Is there a gap in a four-state chain with the moves 10 ↔ 11, 20 ↔ 30 and 21 ↔ 32?

Each site of an infinite chain has the states |0⟩, |1⟩, |2⟩, |3⟩, and H = Σhᵢ, where hᵢ acts on 2 consecutive sites as P₁ + P₂ + P₃ + P₄, with orthogonal projectors on
P₁: 3|10⟩ + 2|11⟩
P₂: |20⟩ − |30⟩
P₃: |21⟩ − |32⟩
P₄: the span of |02⟩, |03⟩, |22⟩
Bound Δ, the infimum of the positive spectrum over all finite defects and domain walls between zero-energy states.

All bounds are rounded outwards (lower ones down, upper ones up). The percentage width comes from the printed bounds.

Up to period 3, the repeating patterns on which no term acts are 0, 3, 13, 123 and 133.

Upper bounds. H maps a finite defect in such patterns only to other shapes and positions of it, and any positive level among these is at least Δ. A search of hundreds of defects for low levels gave these examples:
- …000 10 333… and …000 11 333… form a closed class, which stays in place. On it 13H = [[22,6], [6,4]]. Here the lowest level is (13 − 3√13)/13 ≤ 0.1680.
- …000 100 333…, …000 110 333…, …000 111 333… and …000 101 333… form a closed class, which stays in place. On it 13H = [[22,6,0,0], [6,26,6,0], [0,6,8,6], [0,0,6,9]]. Here the lowest level is at most 0.1207, a root of 169x³ − 676x² + 676x − 72.
- …000 1210 333…, …000 1320 333…, …000 1211 333…, …000 1330 333…, …000 1321 333… and …000 1332 333… form a closed class, which stays in place. On it 26H = [[57,−13,12,0,0,0], [−13,52,0,−13,0,0], [12,0,21,0,−13,0], [0,−13,0,39,0,0], [0,0,−13,0,26,−13], [0,0,0,0,−13,13]]. Here the lowest level is at most 0.05369.

On 3 sites, h₁+h₂ splits the strings on which it acts into connected classes:
002 (and 6 more with this spectrum): 1
010 011 (and 6 more with this spectrum): [[9,6], [6,4]]/13, eigenvalues 0, 1
020 030 (and 3 more with this spectrum): [[3,−1], [−1,3]]/2, eigenvalues 1, 2
022 (and 1 more with this spectrum): 2
100 101 110 111: [[9,0,6,0], [0,9,0,6], [6,0,13,6], [0,6,6,8]]/13, characteristic polynomial x(x − 1)(13x² − 26x + 9), eigenvalues 0, (13 − 2√13)/13, 1, (13 + 2√13)/13
102 112 (and 1 more with this spectrum): [[22,6], [6,4]]/13, characteristic polynomial 13x² − 26x + 4, eigenvalues (13 − 3√13)/13, (13 + 3√13)/13
210 211 320 321 330 332: [[31,12,−13,0,0,0], [12,21,0,−13,0,0], [−13,0,26,0,−13,0], [0,−13,0,26,0,−13], [0,0,−13,0,13,0], [0,0,0,−13,0,13]]/26, characteristic polynomial x(2x − 1)(x − 1)(2x − 3)(4x² − 8x + 1), eigenvalues 0, (2 − √3)/2, 1/2, 1, 3/2, …
212 322 (and 2 more with this spectrum): [[1,−1], [−1,3]]/2, characteristic polynomial 2x² − 4x + 1, eigenvalues (2 − √2)/2, (2 + √2)/2

Lower bounds. Let εₘ be the least nonzero level of m consecutive terms with open ends. Terms more than 1 apart commute, so their products are ≥ 0, and ‖h‖ ≤ 1. Squaring the block and adding its translates, as Knabe did, then gives Δ ≥ (mεₘ − 1)/(m − 1), which no length below makes positive. More flexibly, a semidefinite program makes Σᵢⱼhᵢhⱼ/(m − |i − j|) − γΣhᵢ/m + Y⊗1 − 1⊗Y ≥ 0 on the block, where Y acts on the excited states of m − 1 terms, within each class of strings that they connect. Over all translates Y cancels and only distant products are missing, so H² ≥ γH and Δ ≥ γ.
m | largest matrix | εₘ ≥ | in the class of | unknowns in Y | γ | seconds
2 | 6 | 0.1339 | 210 | 6 | fails (≈ −0.42) | 0.04
3 | 14 | 0.0536 | 2103 | 64 | fails (≈ −0.062) | 0.1
4 | 30 | 0.0536 | 12103 | 475 | 0.00744 | 2
5 | 62 | 0.0536 | 012103 | 3113 | 0.00794 | 19

What mattered at m = 4. Each version of that inequality is limited by a worst block state (uncertified), whose products at distance 0, 1, … add up to about the best γ, in units of its energy. With Y = 0 it has 24, 44, 25, 7% of its energy on successive terms, whereas Y forces equal shares.
version | % of its energy in the leading parts of h | products by distance | γ
Y = 0 | P₃: 72, P₄: 24, P₂: 4, the rest: <1 | 1.000, −1.231, 0.011, ≈0 | none
no products beyond distance 1 | P₃: 43, P₁: 33, P₄: 22, P₂: 2 | 1.000, −1.167 | none
full | P₃: 93, P₁: 6, the rest: 1 | 1.0000, −1.0215, 0.0268, 0.0021 | 0.00744

So 0.00794 ≤ Δ ≤ 0.05369, a width of 85% of the upper bound.